The Jordan–Wigner solution of the XY model in a field on an open chain of five sites

Each site has a spin ½ with Pauli matrices X, Y, Z, and a string is a product of these. Enclose the lowest eigenvalue E₀ of
  (a) H = −3X₁X₂ − 3X₂X₃ − 3X₃X₄ − 3X₄X₅ − 3Y₁Y₂ − 3Y₂Y₃ − 3Y₃Y₄ − 3Y₄Y₅ − Z₁ − Z₂ − Z₃ − Z₄ − Z₅
  (b) H = −X₁X₂ − 2X₂X₃ − 2X₃X₄ − X₄X₅ − Y₁Y₂ − 2Y₂Y₃ − 2Y₃Y₄ − Y₄Y₅ − Z₁ − 2Z₂ − 2Z₃ − 2Z₄ − Z₅
  (c) H = X₁X₂ − 2X₂X₃ − 2X₃X₄ + X₄X₅ − Y₁Y₂ − Y₂Y₃ − Y₃Y₄ − Y₄Y₅ − Z₁ − 3Z₂ − Z₃ − 3Z₄ − Z₅
  (d) H = −X₁X₂ − X₂X₃ − X₃X₄ − X₄X₅ + Y₁Y₂ + Y₂Y₃ + Y₃Y₄ + Y₄Y₅ − 2Z₁ − 2Z₂ − 2Z₃ − 2Z₄ − 2Z₅

Bounds, including intermediate ones, are rounded outwards (lower ones down, upper ones up). Percentages come from the rounded numbers as printed.

(a) Let aⱼ = Z₁⋯Zⱼ₋₁Xⱼ and bⱼ = Z₁⋯Zⱼ₋₁Yⱼ, which all anticommute and square to 1. Then X₁X₂ = ia₂b₁, X₂X₃ = ia₃b₂, X₃X₄ = ia₄b₃, X₄X₅ = ia₅b₄, Y₁Y₂ = ia₁b₂, Y₂Y₃ = ia₂b₃, Y₃Y₄ = ia₃b₄, Y₄Y₅ = ia₄b₅, Z₁ = −ia₁b₁, Z₂ = −ia₂b₂, Z₃ = −ia₃b₃, Z₄ = −ia₄b₄, Z₅ = −ia₅b₅. So H = Σ Mⱼₖ iaⱼbₖ. Rotating the a's and the b's separately makes M diagonal, so the levels are Σ ±ε over its singular values ε.

Here M = [[1, −3, 0, 0, 0], [−3, 1, −3, 0, 0], [0, −3, 1, −3, 0], [0, 0, −3, 1, −3], [0, 0, 0, −3, 1]] and MMᵀ = [[10, −6, 9, 0, 0], [−6, 19, −6, 9, 0], [9, −6, 19, −6, 9], [0, 9, −6, 19, −6], [0, 0, 9, −6, 10]], with characteristic polynomial x⁵ − 77x⁴ + 1936x³ − 18964x² + 60368x − 43264 = (x − 16)(x − 4)(x − 1)(x² − 56x + 676). Its roots x = ε² give
  ε² = 16, so ε = 4
  ε² = 4, so ε = 2
  ε² = 1, so ε = 1
  ε² = 28 − 6√3, so 4.196 < ε < 4.197
  ε² = 28 + 6√3, so 6.196 < ε < 6.197
The lowest level is at least −1 − 2 − 4 − 4.197 − 6.197 = −17.394 and at most −17.392.

So −17.394 ≤ E₀ ≤ −17.392, and the gap 2ε to the next level is at least 2. The term-by-term bound, −29, is 67% deeper than this lower bound.

(b) Here M = [[1, −1, 0, 0, 0], [−1, 2, −2, 0, 0], [0, −2, 2, −2, 0], [0, 0, −2, 2, −1], [0, 0, 0, −1, 1]] and MMᵀ = [[2, −3, 2, 0, 0], [−3, 9, −8, 4, 0], [2, −8, 12, −8, 2], [0, 4, −8, 9, −3], [0, 0, 2, −3, 2]], with characteristic polynomial x⁵ − 34x⁴ + 251x³ − 490x² + 313x − 36 = (x² − 7x + 1)(x³ − 27x² + 61x − 36). Its roots x = ε² give
  1.07 < ε < 1.08, where x³ − 27x² + 61x − 36 goes from about −0.052 to 0.0041
  1.12 < ε < 1.13, where it goes from about 0.0072 to −0.050
  4.95 < ε < 4.96, where it goes from about −41 to 13
  ε² = 7/2 − 3√5/2, so 0.381 < ε < 0.382
  ε² = 7/2 + 3√5/2, so 2.618 < ε < 2.619
The lowest level is at least −0.382 − 1.08 − 1.13 − 2.619 − 4.96 = −10.171 and at most −10.139.

So −10.171 ≤ E₀ ≤ −10.139, and the gap 2ε to the next level is at least 0.762. The term-by-term bound, −20, is 97% deeper than this lower bound.

(c) Here M = [[1, −1, 0, 0, 0], [1, 3, −1, 0, 0], [0, −2, 1, −1, 0], [0, 0, −2, 3, −1], [0, 0, 0, 1, 1]] and MMᵀ = [[2, −2, 2, 0, 0], [−2, 11, −7, 2, 0], [2, −7, 6, −5, −1], [0, 2, −5, 14, 2], [0, 0, −1, 2, 2]], with characteristic polynomial x⁵ − 35x⁴ + 341x³ − 884x² + 676x = x(x⁴ − 35x³ + 341x² − 884x + 676). Its roots x = ε² give
  ε² = 0, so ε = 0
  1.24 < ε < 1.25, where x⁴ − 35x³ + 341x² − 884x + 676 goes from about 1.3 to −0.28
  1.37 < ε < 1.38, where it goes from about −0.93 to 0.65
  3.36 < ε < 3.37, where it goes from about 41 to −14
  4.49 < ε < 4.5, where it goes from about −146 to 126
The lowest level is at least −1.25 − 1.38 − 3.37 − 4.5 = −10.5 and at most −10.460.

So −10.500 ≤ E₀ ≤ −10.460, and a zero mode makes it degenerate. The term-by-term bound, −19, is 81% deeper than this lower bound.

(d) Here M = [[2, 1, 0, 0, 0], [−1, 2, 1, 0, 0], [0, −1, 2, 1, 0], [0, 0, −1, 2, 1], [0, 0, 0, −1, 2]] and MMᵀ = [[5, 0, −1, 0, 0], [0, 6, 0, −1, 0], [−1, 0, 6, 0, −1], [0, −1, 0, 6, 0], [0, 0, −1, 0, 5]], with characteristic polynomial x⁵ − 28x⁴ + 310x³ − 1696x² + 4585x − 4900 = (x − 7)²(x − 5)²(x − 4). Its roots x = ε² give
  ε² = 7, so ε = √7, twice
  ε² = 5, so ε = √5, twice
  ε² = 4, so ε = 2
The lowest level is −2 − √5 − √5 − √7 − √7 = −2 − 2√5 − 2√7 ≈ −11.7636.

So E₀ = −2 − 2√5 − 2√7 ≈ −11.7636, and the gap 2ε to the next level is at least 4. The term-by-term bound, −18, is 53% too low.